Ground state of 11 particles with the inverse-cube repulsion 1/r³ in a hard-walled ball

11 identical classical particles are confined to the ball ρ ≤ 1 in 3 dimensions. Each of the 55 pairs adds v = 1/r³, with r the straight-line distance. Enclose the lowest energy E₀ over all configurations.

Bounds are rounded outwards (lower ones down, upper ones up). Gaps come from the printed bounds.

The tangent in r² at r = 1.48 gives v ≥ 0.77117 − 0.21125r² (rounded outwards). All points lie in a ball of squared radius 1, so Σ_pairs r² ≤ 121, and E₀ ≥ 16.85.

The best of 600 numerical descents (point group C2v), with its particles grouped by ρ, and with distances and energies from the unrounded positions:
particles | ρ | nearest r | Σv within
11 | 1 | 0.99 to 1.06 | 26.34
The total, verified and rounded up, gives E₀ ≤ 26.34.

Let K(x, x′) = Σ_m K_m(ρ, ρ′) P_m(cos γ), with Legendre polynomials of the angle γ at the centre. If each K_m is a positive semidefinite form in a few functions of ρ, then Σ_ij K, with i = j included, is a sum of squares. Subtracting it and sharing the one-body terms among the pairs gives E₀ ≥ 55 min [v − 2K(x, x′) + W(x) + W(x′)] with W = −K(x, x)/10. With functions adapted to the trial configuration above, a semidefinite program picks K at sampled positions, and the minimum is then bounded rigorously on small cells that cover all positions. Its dual, the relaxed optimum, is a pair distribution that no configuration need have. The table gives its (uncertified) particle count and mean ρ. Gaps are relative to 11a|v′(a)| = 34.1, with a = 0.989 the median nearest distance.
functions for m = 0, 1, … | relaxed optimum | lower bound | gap | seconds
2 1 1 | 11 at 1 | 21.72 | 14% | 3.9
3 2 1 1 | 11 at 1 | 25.05 | 3.8% | 4.4
4 2 2 1 1 1 | 11 at 1 | 25.78 | 1.6% | 4.2
5 3 2 2 2 1 1 0 1 | 11 at 1 | 25.77 | 1.7% | 5.4
5 3 3 2 2 1 1 1 1 0 1 0 1 | 11 at 1 | 25.82 | 1.5% | 5.1
Where the bound falls, the larger basis gained less than was lost in solving and verifying.

A harmonic costs nothing on a thin shell where its own sum vanishes. On the trial's largest row, the unrounded angles give Σ_ij P_m(cos γ) = 0.01, 0.09, 0.25, 1.39, 13.44, 37.06, 3.05, 2.5, 7.99, 12.44, 9.32, 21.89 for m = 1 to 12. Of the best kernel's gap of 0.52 (with shares from unrounded values), 43% is the trial's Σ_ij K, led by m = 4 (17%), m = 3 (11%), m = 2 (8%) and m = 7 (4%). Passing from sampled positions to whole cells loses 1%, and the rest is pairs above the minimum.

In all, 25.82 ≤ E₀ ≤ 26.34, a gap of 1.5% against the tangent's 28%.